Intermediate Hamiltonians for an algebraic well

In the continuum in three dimensions, H = −∇² + V(r) (ħ = 1, mass ½), with V(r) = −200/(1 + r⁴). Bound the lowest level E with ℓ = 0 and with ℓ = 1, by splitting off a solvable Coulomb Hamiltonian H₀ and projecting the rest on N functions. Errors, in brackets, are relative to the binding energy.

Bounds are rounded outwards (lower ones down, upper ones up), and the Sturmians' κ and Z in the safe direction. Errors come from the printed numbers.

Write H = H₀ + W with W > 0. By Cauchy–Schwarz, W ≥ Σ|i⟩(B⁻¹)ᵢⱼ⟨j| for any N functions, where Bᵢⱼ = ⟨i|1/W|j⟩. Bazley takes H₀'s lowest eigenstates, so the levels are bounded below by those of an N×N matrix, but capped at the first level of H₀ that is left out. Ritz's upper bound uses ⟨i|W|j⟩ in place of B⁻¹. Integrals and eigenvalues are enclosed in interval arithmetic, and errors are measured from the middle of a validated node count's interval. The tables give that matrix's lowest eigenvalue, the cap, and the resulting bounds.

For ℓ = 0, −178.67015 < E < −178.67014, and the next level is between −137.97 and −137.96. The base potential −120/r leaves W = 120/r − 200/(1 + r⁴). H₀'s levels begin −3600, −900 and −400, and its first two reduced radial functions are r e^(−60r) and (1 − 30r)r e^(−30r). In the first, ⟨1/W⟩ ≈ 0.000220785, whose inverse 4529.29 replaces ⟨W⟩ ≈ 7000.0003. For N = 2, with normalized functions, B ≈ [[0.0002207854, −0.00009097202], [−0.00009097202, 0.001042409]] and B⁻¹ ≈ [[4698.23, 410.019], [410.019, 995.099]].
N | matrix's lowest | cap | lower | Ritz | lower, next level
1 | 929.3 | −900 | −900 (404%) | 3401 (2000%) | −900 (552%)
2 | −51.2 | −400 | −400 (124%) | 26 (115%) | −400 (190%)
3 | −163.6 | −225 | −225 (26%) | −144 (19%) | −225 (63%)
4 | −182.30 | −144 | −182.3 (2.0%) | −175.8 (1.6%) | −144.0 (4.4%)
6 | −178.979 | −3600/49 | −178.98 (0.17%) | −178.53 (0.078%) | −139.4 (1.0%)
The cap sets the lower bound on E at N = 1, 2 and 3.

The deeper base −180/r, tuned for N = 6, has the levels −8100, −2025 and −900. In its lowest state, ⟨1/W⟩ ≈ 0.0000949521, whose inverse 10531.6 replaces ⟨W⟩ ≈ 16000.0001. For N = 2, with normalized functions, B ≈ [[0.0000949521, −0.0000369086], [−0.0000369086, 0.000405858]] and B⁻¹ ≈ [[10917.5, 992.839], [992.839, 2554.20]].
N | matrix's lowest | cap | lower | Ritz | lower, next level
1 | 2431.6 | −2025 | −2025 (1030%) | 7901 (4520%) | −2025 (1370%)
2 | 158.5 | −900 | −900 (404%) | 308 (272%) | −900 (552%)
3 | −103.9 | −506.25 | −507 (184%) | −75 (58%) | −507 (267%)
4 | −163.1 | −324 | −324 (81%) | −154 (14%) | −324 (135%)
6 | −178.778 | −8100/49 | −178.78 (0.061%) | −178.585 (0.048%) | −166 (20%)
The cap sets the lower bound on E at N = 1, 2, 3 and 4.

Bound Coulomb states are not complete, but the Sturmians Sₙ, which are r e^(−κr) times Laguerre polynomials orthonormal in the weight 1/r, are. With a base −Z/r, they make H₀ + κ² diagonal, with entries 2κ(n + 1) − Z for n = 0, 1, …. Projecting W on Sₙ/r then proves E ≥ −κ² if that diagonal plus B⁻¹ is positive, and no omitted entry is negative. Any Z ≥ 114 keeps W positive, and Z is taken about as large as the omitted entries allow. The Ritz column uses its own κ, at which −κ² is its result. For N = 1, κ = 30 and Z = 120 give the entries −60 and 0, and B⁻¹ ≈ 113.124 lifts the first to 53. For N = 2, κ = 20 and Z = 120 give the entries −80, −40 and 0. Then B ≈ [[0.009132948, −0.0006563729], [−0.0006563729, 0.01022007]], and the sum [[30.0014, 7.06472], [7.06472, 58.3004]] has determinant 1700.
N | κ | Z | lower | Sturmian Ritz | time
1 | 30 | 120 | −900 (404%) | −98 (45%) | 0.1 s
2 | 20 | 120 | −400 (124%) | −148 (17%) | 0.3 s
3 | 15 | 120 | −225 (26%) | −168.7 (5.6%) | 0.5 s
4 | 13.3724 | 133 | −178.83 (0.089%) | −176.4 (1.3%) | 0.6 s
6 | 13.36688 | 187 | −178.6735 (0.0019%) | −178.636 (0.019%) | 1.1 s
From below, six Sturmians beat the best result with six bound states.

For ℓ = 1, −160.66915 < E < −160.66914, and the next level is between −117.100 and −117.099. With the base −120/r, H₀'s levels begin −900, −400 and −225, and its first two reduced radial functions are r²e^(−30r) and (1 − 10r)r²e^(−20r). In the first, ⟨1/W⟩ ≈ 0.000839353, whose inverse 1191.39 replaces ⟨W⟩ ≈ 1600.03. For N = 2, with normalized functions, B ≈ [[0.000839353, −0.000397830], [−0.000397830, 0.00302013]] and B⁻¹ ≈ [[1270.73, 167.389], [167.389, 353.161]].
N | matrix's lowest | cap | lower | Ritz | lower, next level
1 | 291.4 | −400 | −400 (149%) | 701 (536%) | −400 (242%)
2 | −105.7 | −225 | −225 (40%) | −57 (65%) | −225 (92%)
3 | −166.74 | −144 | −166.8 (3.8%) | −148 (7.9%) | −144 (23%)
4 | −161.557 | −100 | −161.56 (0.55%) | −160.42 (0.16%) | −124.0 (5.9%)
6 | −160.7033 | −56.25 | −160.704 (0.022%) | −160.6592 (0.0062%) | −120.5 (2.9%)
The cap sets the lower bound on E at N = 1 and 2.

The deeper base −170/r, tuned for N = 6, has the levels −7225/4, −7225/9 and −7225/16. In its lowest state, ⟨1/W⟩ ≈ 0.000377889, whose inverse 2646.28 replaces ⟨W⟩ ≈ 3412.51. For N = 2, with normalized functions, B ≈ [[0.0003778892, −0.0001520242], [−0.0001520242, 0.001086347]] and B⁻¹ ≈ [[2804.15, 392.414], [392.414, 975.431]].
N | matrix's lowest | cap | lower | Ritz | lower, next level
1 | 840.0 | −7225/9 | −803 (400%) | 1607 (1100%) | −803 (586%)
2 | 15.8 | −7225/16 | −452 (181%) | 85 (153%) | −452 (286%)
3 | −125.4 | −289 | −289 (80%) | −105 (35%) | −289 (147%)
4 | −158.43 | −7225/36 | −201 (25%) | −153.4 (4.5%) | −201 (72%)
6 | −160.67299 | −7225/64 | −160.6730 (0.0024%) | −160.6642 (0.0031%) | −117.27 (0.15%)
The cap sets the lower bound on E at N = 1, 2, 3 and 4.

With Sturmians, the entries are 2κ(n + 2) − Z. For N = 1, κ = 20 and Z = 120 give the entries −40 and 0, and B⁻¹ ≈ 98.8713 lifts the first to 59. For N = 2, κ = 15 and Z = 120 give the entries −60, −30 and 0. Then B ≈ [[0.01098440, −0.001966932], [−0.001966932, 0.01400867]], and the sum [[33.3861, 13.1122], [13.1122, 43.2254]] has determinant 1300.
N | κ | Z | lower | Sturmian Ritz | time
1 | 20 | 120 | −400 (149%) | −98 (39%) | 0.1 s
2 | 15 | 120 | −225 (40%) | −138 (14%) | 0.3 s
3 | 12.704 | 126 | −161.40 (0.45%) | −154.7 (3.7%) | 0.5 s
4 | 12.6784 | 152 | −160.742 (0.045%) | −160.09 (0.36%) | 0.7 s
6 | 12.675612 | 202 | −160.6712 (0.0013%) | −160.625 (0.027%) | 1.5 s
From below, six Sturmians beat the best result with six bound states.